Ising model on the fcc lattice, with J₁, J₃, W₁, W₂ and h

The infinite fcc lattice consists of the integer points (x, y, z) with x + y + z even, with metric R² = x² + y² + z². Each site has a spin σ = ±1, and H = Σ J σᵢσⱼ + Σ W σᵢσⱼσₖ − Σ h σᵢ, counting each pair once, with couplings labelled by symmetry class. W₁ acts on every image of the equilateral triangle (0,0,0), (1,1,0), (1,0,1) (8 per site). W₂ acts on every image of the right triangle (0,0,0), (2,0,0), (1,1,0) (12 per site).

class | R² | example | pairs per site
1 | 2 | (0,0,0) to (1,1,0) | 6
3 | 6 | (0,0,0) to (2,1,1) | 12

Bound the ground-state energy per site, E₀, for (J₁, J₃, W₁, W₂, h) = (6, −2, 3, −1, 19), (4, 1, −1, 1, 1), (5, −1, −1, 1, 49), (−6, 1, 2, 2, 49) and (10, 1, −1, 3, 86).

With spatial averages M = ⟨σ⟩, C = ⟨σᵢσⱼ⟩ and T = ⟨σᵢσⱼσₖ⟩, the energy per site is E = 6J₁C₁ + 12J₃C₃ + 8W₁T₁ + 12W₂T₂ − hM. An inequality that holds in every state of a small cluster can be averaged over all the cluster's symmetry images. That makes it a linear constraint on these moments in any configuration, periodic or not. Below, a, b, c, … are the values on a cluster's sites, in order, and brackets give the classes of their pairs. Each step adds a constraint that the last optimum violates, and minimizes E again. The steps were picked from a wider search, with the final certificate known.

For (6, −2, 3, −1, 19), E = −19M + 36C₁ − 24C₃ + 24T₁ − 12T₂. Term by term, E ≥ −115 at the moments (M, C₁, C₃, T₁, T₂) = (1, −1, 1, −1, 1).
On the pair a (0,0,0), b (1,1,0) [in class 1], L₁ = ⟨(1−a)(1−b)⟩ = 1 − 2M + C₁ ≥ 0. It was −2 at the last optimum; now linear programming gives E ≥ −96 at (0, −1, 1, −1, 1).
On the triangle a (2,0,0), b (1,1,0), c (0,−1,1) [ab in class 1; ac, bc in 3], ⟨(a+b−c)²⟩ = 3 + 2C₁ − 4C₃ ≥ 1, as the sum is odd, so L₂ = 1 + C₁ − 2C₃ ≥ 0. It was −2; now E ≥ −72 at (0, −1, 0, −1, 1).
On (0,0,0), (1,1,0), (1,0,1) [all pairs in class 1], (a+b+c)² ≥ 1 gives L₃ = 1 + 3C₁ ≥ 0. It was −2; now E ≥ −187/3 at (1/3, −1/3, 1/3, −1, 1).
On (0,0,0), (2,0,0), (1,1,0), add these lines, whose means follow the arrows:
  −(a + b) → −2M
  ac + bc → 2C₁
  −2abc → −2T₂
Over 2³ states the least sum is −2, so L₄ = 1 − M + C₁ − T₂ ≥ 0. It was −2/3; now E ≥ −163/3 at (1/3, −1/3, 1/3, −1, 1/3).
On the tetrahedron a (0,−1,−1), b (2,0,0), c (1,1,0), d (1,0,1) [bc, bd, cd in 1; ab, ac, ad in 3], ⟨(b+c+d−a−1)²⟩ = 5 − 4M + 6C₁ − 6C₃ ≥ 1, so L₅ = 2 − 2M + 3C₁ − 3C₃ ≥ 0. It was −2/3; now E ≥ −52 at (0, −1/3, 1/3, −1, 2/3).
On the tetrahedron a (0,0,0), b (2,0,0), c (1,1,0), d (0,1,1), add:
  −bd → −C₃
  acd → T₁
  −abc → −T₂
Over 2⁴ states the least sum is −1, so L₆ = 1 − C₃ + T₁ − T₂ ≥ 0. It was −1; now E ≥ −131/3 at (1/3, −1/3, 1/9, −1, −1/9).
On the regular tetrahedron a (0,0,0), b (1,1,0), c (1,0,1), d (0,1,1), add:
  a + b + c + d → 4M
  2(ab + ac + ad + bc + bd + cd) → 12C₁
  3(abc + abd + acd + bcd) → 12T₁
Over 2⁴ states the least sum is −4, so L₇ = 1 + M + 3C₁ + 3T₁ ≥ 0. It was −8/3; now E ≥ −225/7 at (3/7, −1/7, 5/21, −1/3, 3/7).
On (0,0,0), (1,1,0), (1,0,1) [all pairs in class 1; abc in T₁], L₈ = ⟨(1−a)(1−b)(1−c)⟩ = 1 − 3M + 3C₁ − T₁ ≥ 0. It was −8/21; now E ≥ −63/2 at (1/2, 0, 1/3, −1/2, 1/6).
The certificate is E + 63/2 = (21/4)L₁ + 4L₅ + 12L₆ + (73/16)L₇ + (27/16)L₈, in which no term is negative. From above, a search of periodic cells suggests σ = −1 only where 2x + z ≡ 0 mod 4 (4-site cell, D0₂₂ order). Per cell 12 of 24 and 16 of 48 pairs are antiparallel, which matches the optimum, so E₀ = −63/2.
Relative to the ordering energy (a uniformly random configuration’s energy minus this one’s), 63/2, the gap went 265%, 205%, 129%, 98%, 72%, 65%, 39%, 2.0%, 0, and dropping one constraint reopens it to 11% (L₁), 6.3% (L₅), 48% (L₆), 39% (L₇) or 2.0% (L₈). As T₁ = −1/2 + (3/4)L₁ + (3/16)L₇ − (7/16)L₈, any configuration within ε of E₀ has −1/2 − (7/27)ε ≤ T₁ ≤ −1/2 + (1/7)ε.

For (4, 1, −1, 1, 1), E = −M + 24C₁ + 12C₃ − 8T₁ + 12T₂. With L₁ to L₈, E ≥ −119/3 at (−1/3, −1/3, −1, 1, −1).
On (1,2,−1), (0,0,0), (2,1,1) [all pairs in class 3], (a+b+c)² ≥ 1 gives L₉ = 1 + 3C₃ ≥ 0. It was −2; now E ≥ −95/3 at (−1/3, −1/3, −1/3, 1, −1).
On the sites of L₇, add:
  −(a + b + c + d) → −4M
  2(ab + ac + ad + bc + bd + cd) → 12C₁
  −3(abc + abd + acd + bcd) → −12T₁
Over 2⁴ states the least sum is −4, so L₁₀ = 1 − M + 3C₁ − 3T₁ ≥ 0. It was −8/3; now E ≥ −77/3 at (−1, −1/3, −1/3, 1/3, −1).
On the tetrahedron a (0,−1,−1), b (2,0,0), c (1,1,0), d (1,0,1), add:
  2a + b + c + d → 5M
  bc + bd + cd → 3C₁
  2(ab + ac + ad) → 6C₃
  −bcd → −T₁
Over 2⁴ states the least sum is −3, so L₁₁ = 3 + 5M + 3C₁ + 6C₃ − T₁ ≥ 0. It was −16/3; now E ≥ −24 at (0, −1/3, −1/3, 0, −1).
On the regular octahedron a (1,0,−1), b (1,−1,0), c (0,0,0), d (2,0,0), e (1,1,0), f (1,0,1), add:
  2(ab + ac + ad + ae + bc + bd + bf + ce + cf + de + df + ef) → 24C₁
  abc + abd + ace + ade + bcf + bdf + cef + def → 8T₁
  2(abe + abf + acd + acf + adf + aef + bcd + bce + bde + bef + cde + cdf) → 24T₂
Over 2⁶ states the least sum is −8, so L₁₂ = 1 + 3C₁ + T₁ + 3T₂ ≥ 0. It was −3; now E ≥ −141/11 at (−3/11, 13/33, −1/3, 9/11, −1).
On the rhombus a (0,0,0), b (1,1,0), c (−1,0,1), d (0,1,1), add:
  bc → C₃
  −(abd + acd) → −2T₁
Over 2⁴ states the least sum is −1, so L₁₃ = 1 + C₃ − 2T₁ ≥ 0. It was −32/33; now E ≥ −37/3 at (−1/9, −1/27, −1/3, 1/3, −11/27).
The certificate is E + 37/3 = (17/6)L₉ + (7/2)L₁₀ + (1/2)L₁₁ + 4L₁₂ + (1/2)L₁₃. Take σ = +1 only at (0,0,0), (0,2,0), (1,0,1), (1,2,1), with periods (2,0,0), (1,3,0), (1,0,3) (9-site cell). Per cell 28 of 54 and 72 of 108 pairs are antiparallel, which matches the optimum, so E₀ = −37/3.
Relative to the ordering energy, 37/3, the gap went 222%, 157%, 108%, 95%, 3.9%, 0, and dropping one constraint reopens it to 18% (L₉), 19% (L₁₀), 22% (L₁₁), 95% (L₁₂) or 3.9% (L₁₃). The simpler choice of σ = −1 only where y ≡ 0 mod 2 (2-site cell, L1₀ order) has moments (0, −1/3, −1/3, 0, 0), so the certificate's nonzero term is L₁₃ = 2/3, and it lies (1/2)·(2/3) = 1/3 above the lower bound.

For (5, −1, −1, 1, 49), E = −49M + 30C₁ − 12C₃ − 8T₁ + 12T₂. With L₁ to L₁₃, E ≥ −51 at (1, 1, 1, 1, −1).
On the sites of L₄, add:
  −(a + b) → −2M
  −(ac + bc) → −2C₁
  2abc → 2T₂
Over 2³ states the least sum is −2, so L₁₄ = 1 − M − C₁ + T₂ ≥ 0. It was −2; now E ≥ −271/9 at (5/9, 1/9, 11/27, −1/3, −1/3).
On a (1,−1,0), b (0,0,0), c (2,0,0), d (1,1,0), e (1,0,1), add:
  −(a + b + c + d) → −4M
  ab + ac + bd + cd → 4C₁
  abe + ace + bde + cde → 4T₁
  2(ade + bce) + abc + abd + acd + bcd → 8T₂
Over 2⁵ states the least sum is −4, so L₁₅ = 1 − M + C₁ + T₁ + 2T₂ ≥ 0. It was −4/9; now E ≥ −149/5 at (3/5, 1/5, 7/15, −1/5, −1/5).
On the sites of L₁₂, add:
  −2(a + b + c + d + e + f) → −12M
  abc + abd + ace + ade + bcf + bdf + cef + def → 8T₁
  abe + abf + acd + acf + adf + aef + bcd + bce + bde + bef + cde + cdf → 12T₂
Over 2⁶ states the least sum is −8, so L₁₆ = 2 − 3M + 2T₁ + 3T₂ ≥ 0. It was −4/5; now E ≥ −88/3 at (2/3, 1/3, 5/9, 0, 0).
The certificate is E + 88/3 = (3/4)L₁ + 4L₅ + (55/6)L₈ + (41/4)L₁₄ + (7/12)L₁₆. Take σ = −1 only where 3x + 5y − z ≡ 0 mod 12 (6-site cell). Per cell 12 of 36 and 16 of 72 pairs are antiparallel, which matches the optimum, so E₀ = −88/3.
Relative to the ordering energy, 88/3, the gap went 74%, 2.7%, 1.6%, 0, and dropping one constraint reopens it to 0.57% (L₁), 4.5% (L₅), 18% (L₈), 47% (L₁₄) or 1.6% (L₁₆). The simpler choice of σ = +1 everywhere has moments (1, 1, 1, 1, 1), so the certificate's nonzero term is L₁₆ = 4, and it lies (7/12)·4 = 7/3 above the lower bound.

For (−6, 1, 2, 2, 49), E = −49M − 36C₁ + 12C₃ + 16T₁ + 24T₂. With L₁ to L₁₆, E ≥ −211/3 at (1, 1, −1/3, −1/3, 1).
On (0,0,0), (2,1,1) [in class 3], L₁₇ = ⟨(1−a)(1−b)⟩ = 1 − 2M + C₃ ≥ 0. It was −4/3; now E ≥ −193/3 at (1/3, 1, −1/3, −1, 1/3).
On (0,0,0), (1,1,0), (1,0,1), add:
  −(a + b + c) → −3M
  −(ab + ac + bc) → −3C₁
  3abc → 3T₁
Over 2³ states the least sum is −3, so L₁₈ = 1 − M − C₁ + T₁ ≥ 0. It was −4/3; now E ≥ −677/15 at (1/3, 7/15, −1/3, −1/5, −1/5).
On the sites of L₁₃, add:
  −(b + c) → −2M
  −(ab + ac + bd + cd) → −4C₁
  2bc → 2C₃
  abd + acd → 2T₁
Over 2⁴ states the least sum is −2, so L₁₉ = 1 − M − 2C₁ + C₃ + T₁ ≥ 0. It was −4/5; now E ≥ −122/3 at (2/3, 1/3, 1/3, 0, 0).
On a (0,0,0), b (2,0,0), c (1,1,0), d (0,2,0), e (1,0,1), f (0,1,1), g (2,1,1), k (1,2,1), l (1,1,2), add:
  −2c − 6(b + d + e + f + g + k) − 10(a + l) → −58M
  −(ae + af + eg + fk) − 2(ac + gk) − 3(cg + ck) → −14C₁
  4(ag + ak + al) + 2(bf + bk + bl + de + dg + dl) → 24C₃
  2(ace + acf + aef + cgk + efl + egl + fkl) + bcg + beg + cdk + dfk → 18T₁
  2(cek + cfg + cgl + ckl + egk + fgk) + abc + abe + acd + adf → 16T₂
Over 2⁹ states the least sum is −30, so L₂₀ = 15 − 29M − 7C₁ + 12C₃ + 9T₁ + 8T₂ ≥ 0. It was −8/3; now E ≥ −155/4 at (3/4, 1/2, 1/2, 1/4, 1/4).
The certificate is E + 155/4 = (3/16)L₁ + (73/4)L₁₄ + (197/32)L₁₈ + (27/8)L₁₉ + (23/32)L₂₀. Take σ = −1 only at (0,0,0), with periods (2,2,0), (2,0,2), (0,2,2) (8-site cell). Per cell 12 of 48 and 24 of 96 pairs are antiparallel, which matches the optimum, so E₀ = −155/4.
Relative to the ordering energy, 155/4, the gap went 82%, 66%, 16%, 4.9%, 0, and dropping one constraint reopens it to 60% (L₁₄), 3.5% (L₁₈), 11% (L₁₉) or 4.9% (L₂₀). Dropping just L₁ costs nothing. As T₁ = 1/4 − (17/16)L₁ − (3/4)L₁₄ + (41/32)L₁₈ − (9/8)L₁₉ + (3/32)L₂₀, any configuration within ε of E₀ has 1/4 − (17/3)ε ≤ T₁ ≤ 1/4 + (41/197)ε.

For (10, 1, −1, 3, 86), E = −86M + 60C₁ + 12C₃ − 8T₁ + 36T₂. With L₁ to L₂₀, E ≥ −430/9 at (1/3, 1/9, −7/27, 1/3, −5/9).
On the tetrahedron a (0,0,0), b (2,0,0), c (1,1,0), d (1,0,1), add:
  −(a + b) → −2M
  2cd − (ac + ad + bc + bd) → −2C₁
  −(acd + bcd) → −2T₁
  2(abc + abd) → 4T₂
Over 2⁴ states the least sum is −2, so L₂₁ = 1 − M − C₁ − T₁ + 2T₂ ≥ 0. It was −8/9; now E ≥ −998/23 at (7/23, −1/69, −1/3, 1/23, −1/3).
On a cluster of 8 sites, optimized weights (not listed), checked on all 2⁸ states, give L₂₂ = 25 − 57M + 33C₁ + 18C₃ + 7T₁ + 30T₂ ≥ 0. It was −196/23; now E ≥ −38 at (1/3, 0, 2/9, 0, −1/3).
The certificate is E + 38 = 13L₈ + L₁₂ + (5/3)L₁₆ + 4L₂₁ + (2/3)L₂₂. Take σ = −1 only where 3x + 5y − z ≡ 0, 4 mod 12 (6-site cell). Per cell 18 of 36 and 28 of 72 pairs are antiparallel, which matches the optimum, so E₀ = −38.
Relative to the ordering energy, 38, the gap went 26%, 14%, 0, and dropping one constraint reopens it to 18% (L₈), 1.0% (L₁₆), 9.4% (L₂₁) or 14% (L₂₂). Dropping just L₁₂ costs nothing. As M = 1/3 − (1/6)L₈ + (1/6)L₁₂ − (1/6)L₁₆, any configuration within ε of E₀ has 1/3 − (1/10)ε ≤ M ≤ 1/3 + (1/6)ε.

The searches whose results were kept took 3 s.